Rydberg blockade on a king's graph with vacancies (11 atoms), at detuning Δ = 6

11 atoms sit on a square grid of spacing 1 (dots are empty):
  1  2  3  .
  4  5  .  6
  .  7  8  9
 10  . 11  .
A radius of 1.6 blockades 20 pairs: 1–2, 1–4, 1–5, 2–3, 2–4, 2–5, 3–5, 3–6, 4–5, 4–7, 5–7, 5–8, 6–8, 6–9, 7–8, 7–10, 7–11, 8–9, 8–11, 9–11. No such pair may be doubly excited. In units of half the Rabi frequency, H = −Σ σˣᵢ − Δk on the allowed configurations, where k counts excited atoms and Δ = 6. Bound the lowest energy E₀.

Bounds, including those on Hψ/ψ, ⟨k⟩ and the cliques' levels, are rounded outwards (lower ones down, upper ones up). Widths come from the printed bounds.

Keeping the blockade only inside the cliques {1,2,4,5}, {3,6}, {7,10}, {8,9,11} enlarges the space, which can only lower the energy. Each clique is then a superatom whose drive grows as √size, with lowest level −(6 + √(36 + 4×4))/2 > −6.606, −(6 + √(36 + 4×3))/2 > −6.465 and −(6 + √(36 + 4×2))/2 > −6.317, so E₀ ≥ −6.606 − 6.465 − 2×6.317 = −25.705.

Off-diagonal elements are ≤ 0, so E₀ ≥ min Hψ/ψ for any ψ > 0 (Barta). The N(k) configurations with k excitations leave at most F(k) atoms free to be excited. Take ψ = 1.65ᵏ. Then Hψ/ψ (last column) is lowest for an excited set that leaves the most free:
k | N | such a set | its free atoms | F | −k/1.65 − 6k − 1.65F ≥
0 | 1 | {} | {1…11} | 11 | −18.15
1 | 11 | {10} | {1…6,8,9,11} | 9 | −21.46
2 | 35 | {10,11} | {1…6} | 6 | −23.12
3 | 37 | {6,10,11} | {1,2,4,5} | 4 | −26.42
4 | 11 | {1,3,7,9} | {} | 0 | −26.43
So this ψ gives E₀ ≥ −26.43. From above, ψ = 5ᵏ weights the rows by N×25ᵏ, mostly k = 3 (11.8%) and k = 4 (87.7%). The unrounded weights give ⟨k⟩ ≥ 3.872, so E₀ ≤ −(6 + 2/5)⟨k⟩ ≤ −24.78.

Now let ψ be any function of k. Barta gives E₀ ≥ −26.31 if every ratio r(k) = ψ(k+1)/ψ(k) has F(k)r(k) ≤ 26.31 − 6k − k/r(k−1). Rounding each down:
  r(0) = 26.31/11 → 2.391
  r(1) = (26.31 − 6 − 1/2.391)/9 → 2.21
  r(2) = (26.31 − 12 − 2/2.21)/6 → 2.234
  r(3) = (26.31 − 18 − 3/2.234)/4 → 1.741
and finally 26.31 − 24 − 4/1.741 ≈ 0.012 ≥ 0. This is a tridiagonal eigenproblem with squared off-diagonals (k+1)F(k) = 11, 18, 18, 16. Rayleigh's upper bound replaces F(k) by its mean (k+1)N(k+1)/N(k), giving 11, 2²×35/11 ≈ 12.7, 3²×37/35 ≈ 9.51, 4²×11/37 ≈ 4.76.

Or each excited atom brings its own factor:
atoms | neighbours | factor | true occupation ≈
10 | 10: {7} | 3.73 | 0.97
1 | 1: {2,4,5} | 1.92 | 0.40
3 | 3: {2,5,6} | 3.34 | 0.53
6 | 6: {3,8,9} | 2.88 | 0.43
9 | 9: {6,8,11} | 2.16 | 0.14
11 | 11: {7,8,9} | 2.5 | 0.69
2 | 2: {1,3,4,5} | 1.51 | 0.08
4 | 4: {1,2,5,7} | 1.73 | 0.38
7 | 7: {4,5,8,10,11} | 2.54 | 0.01
8 | 8: {5,6,7,9,11} | 1.88 | 0.12
5 | 5: {1,2,3,4,7,8} | 1.51 | 0.08
Of the 95 configurations, none is worse than the first of these three:
  none excited, all free: −1.92 − 2×1.51 − 3.34 − 1.73 − 2.88 − 2.54 − 1.88 − 2.16 − 3.73 − 2.5 ≥ −25.700
  {10} excited, {1…6,8,9,11} free: −6 − 1/3.73 − 1.92 − 2×1.51 − 3.34 − 1.73 − 2.88 − 1.88 − 2.16 − 2.5 ≥ −25.699
  {3,4,10} excited, {8,9,11} free: −18 − 1/3.34 − 1/1.73 − 1/3.73 − 1.88 − 2.16 − 2.5 ≥ −25.686
So E₀ ≥ −25.700, against −26.43 with one factor.

Barta's and Rayleigh's bounds, each optimized separately, with parameters counted after symmetry and widths relative to the 1.1842 that driving provably gains below −24:
  ψ(k), from the two tridiagonal eigenvalues (4 parameters): [−26.3001, −24.7920], 127%
  a factor per excited atom (11 parameters): [−25.6789, −25.1232], 47%
  × a function of k (14 parameters): [−25.6618, −25.1233], 45%
  × a factor per free atom (23 parameters): [−25.2169, −25.1780], 3.3%
  × pair factors at distance 2 in the blockade graph (39 parameters, 0.1 s): [−25.2113, −25.1804], 2.6%
  eigenvector (all 95 configurations): [−25.1843, −25.1842]

Eigenvectors also give E₀ ≥ −24.2305 at Δ = 5.75 and −26.1413 at 6.25. By concavity in Δ, the ground state's ⟨k⟩ lies between 4(25.1842 − 24.2305) = 3.8148 and 4(26.1413 − 25.1842) = 3.8284. So a measurement finds one of the 11 maximum independent sets with probability ≥ ⟨k⟩ − 3 ≥ 0.8148 (numerically 0.83).